Temple's inequality for the five-state quantum Potts model on a square

The bonds ⟨ij⟩ are 1–2, 1–4, 2–3, 3–4. Each site has one of five colours. A bond with equal colours has energy J, and each change of one site's colour has amplitude −h. Enclose the lowest eigenvalue E₀ for
  (a) J = −1; h = 1
  (b) J = 3; h = 2

Bounds on energies and overlaps are rounded outwards (lower ones down, upper ones up). Percentages come from the rounded numbers as printed.

(a) No off-diagonal element is positive, so by Perron–Frobenius some ground state is nonnegative and has every symmetry. Up to the site permutations (1 2 3 4) and (1 3), and renaming the colours, the amplitudes (with their weights) are ψ₁ on AAAA (5), ψ₂ on AAAB (80), ψ₃ on AABB (40), ψ₄ on AABC (240), ψ₅ on ABAB (20), ψ₆ on ABAC (120), ψ₇ on ABCD (120). The weight w counts the configurations that share an amplitude. H is symmetric for the squared norm Σ wψ², and ⟨H⟩ = Σ wψ(Hψ)/Σ wψ². On the amplitudes, H acts as
  (Hψ)₁ = −4ψ₁ − 16ψ₂
  (Hψ)₂ = −ψ₁ − 5ψ₂ − 2ψ₃ − 6ψ₄ − ψ₅ − 3ψ₆
  (Hψ)₃ = −4ψ₂ − 2ψ₃ − 12ψ₄
  (Hψ)₄ = −2ψ₂ − 2ψ₃ − 7ψ₄ − 2ψ₆ − 4ψ₇
  (Hψ)₅ = −4ψ₂ − 12ψ₆
  (Hψ)₆ = −2ψ₂ − 4ψ₄ − 2ψ₅ − 4ψ₆ − 4ψ₇
  (Hψ)₇ = −8ψ₄ − 4ψ₆ − 4ψ₇

Delete row and column 4. What is left maps (4, 2, 1, 3, 2, 1) to (−48, −25, −10, −32, −22, −12), so none of its levels is below the smallest entry-by-entry ratio of the second vector to the first (Barta). By interlacing, the second level of these equations is at least β = −25/2. Then ⟨(H − E₀)(H − β)⟩ ≥ 0 gives E₀ ≥ ⟨H⟩ − σ²/(β − ⟨H⟩), for a state of variance σ² with ⟨H⟩ < β (Temple), while E₀ ≤ ⟨H⟩.

ψ = (4, 3, 3, 3, 3, 3, 3) has Hψ = (−64, −55, −54, −51, −48, −48, −48), and
  ⟨ψ|ψ⟩ = 80 + 720 + 360 + 2160 + 180 + 1080 + 1080 = 5660
  ⟨ψ|Hψ⟩ = −1280 − 13200 − 6480 − 36720 − 2880 − 17280 − 17280 = −95120
  ⟨Hψ|Hψ⟩ = 20480 + 242000 + 116640 + 624240 + 46080 + 276480 + 276480 = 1602400
So ⟨H⟩ = −95120/5660 = −4756/283 ≤ −16.8056 and σ² = 1602400/5660 − (95120/5660)² ≈ 0.6795. In terms of the three sums, Temple's bound is (β⟨ψ|Hψ⟩ − ⟨Hψ|Hψ⟩)/(β⟨ψ|ψ⟩ − ⟨ψ|Hψ⟩), so E₀ ≥ [−(25/2)·(−95120) − 1602400]/[−(25/2)·5660 + 95120] ≥ −16.9635.

ψ = (14, 11, 11, 10, 9, 9, 9) has Hψ = (−232, −187, −186, −168, −152, −152, −152), and
  ⟨ψ|ψ⟩ = 980 + 9680 + 4840 + 24000 + 1620 + 9720 + 9720 = 60560
  ⟨ψ|Hψ⟩ = −16240 − 164560 − 81840 − 403200 − 27360 − 164160 − 164160 = −1021520
  ⟨Hψ|Hψ⟩ = 269120 + 2797520 + 1383840 + 6773760 + 462080 + 2772480 + 2772480 = 17231280
So ⟨H⟩ = −1021520/60560 ≤ −16.8678 and σ² = 17231280/60560 − (1021520/60560)² ≈ 0.0063. Then E₀ ≥ [−(25/2)·(−1021520) − 17231280]/[−(25/2)·60560 + 1021520] ≥ −16.8694. This state's squared overlap with the ground state is at least (β − ⟨H⟩)/(β − E₀) (Eckart), and so by the lower bound at least 0.999.

Hence −16.8694 ≤ E₀ ≤ −16.8678, a gap of 0.012% of the trial energy's depth below the best unsymmetrized configuration (at −4). Numerically (uncertified) E₀ ≈ −16.86829, so the lower bound has 69% of the slack.

(b) Now
  (Hψ)₁ = 12ψ₁ − 32ψ₂
  (Hψ)₂ = −2ψ₁ − 4ψ₃ − 12ψ₄ − 2ψ₅ − 6ψ₆
  (Hψ)₃ = −8ψ₂ + 6ψ₃ − 24ψ₄
  (Hψ)₄ = −4ψ₂ − 4ψ₃ − 9ψ₄ − 4ψ₆ − 8ψ₇
  (Hψ)₅ = −8ψ₂ − 24ψ₆
  (Hψ)₆ = −4ψ₂ − 8ψ₄ − 4ψ₅ − 8ψ₆ − 8ψ₇
  (Hψ)₇ = −16ψ₄ − 8ψ₆ − 8ψ₇

Delete row and column 4. What is left maps (2, 2, 1, 4, 3, 2) to (−40, −34, −10, −88, −64, −40), so β = −22.

ψ = (2, 3, 3, 3, 4, 4, 4) has Hψ = (−72, −84, −78, −99, −120, −116, −112), and
  ⟨ψ|ψ⟩ = 20 + 720 + 360 + 2160 + 320 + 1920 + 1920 = 7420
  ⟨ψ|Hψ⟩ = −720 − 20160 − 9360 − 71280 − 9600 − 55680 − 53760 = −220560
  ⟨Hψ|Hψ⟩ = 25920 + 564480 + 243360 + 2352240 + 288000 + 1614720 + 1505280 = 6594000
So ⟨H⟩ = −220560/7420 ≤ −29.7250 and σ² = 6594000/7420 − (220560/7420)² ≈ 5.0996. Then E₀ ≥ [−22·(−220560) − 6594000]/[−22·7420 + 220560] ≥ −30.3853.

ψ = (9, 12, 12, 14, 16, 16, 16) has Hψ = (−276, −362, −360, −414, −480, −480, −480), and
  ⟨ψ|ψ⟩ = 405 + 11520 + 5760 + 47040 + 5120 + 30720 + 30720 = 131285
  ⟨ψ|Hψ⟩ = −12420 − 347520 − 172800 − 1391040 − 153600 − 921600 − 921600 = −3920580
  ⟨Hψ|Hψ⟩ = 380880 + 10483520 + 5184000 + 41135040 + 4608000 + 27648000 + 27648000 = 117087440
So ⟨H⟩ = −3920580/131285 ≤ −29.8631 and σ² = 117087440/131285 − (3920580/131285)² ≈ 0.0509. Then E₀ ≥ [−22·(−3920580) − 117087440]/[−22·131285 + 3920580] ≥ −29.8696. This state's squared overlap with the ground state is at least 0.999.

Hence −29.8696 ≤ E₀ ≤ −29.8631, a gap of 0.022% of the trial energy's depth below the best unsymmetrized configuration (at 0). Numerically E₀ ≈ −29.86488, so the lower bound has 73% of the slack.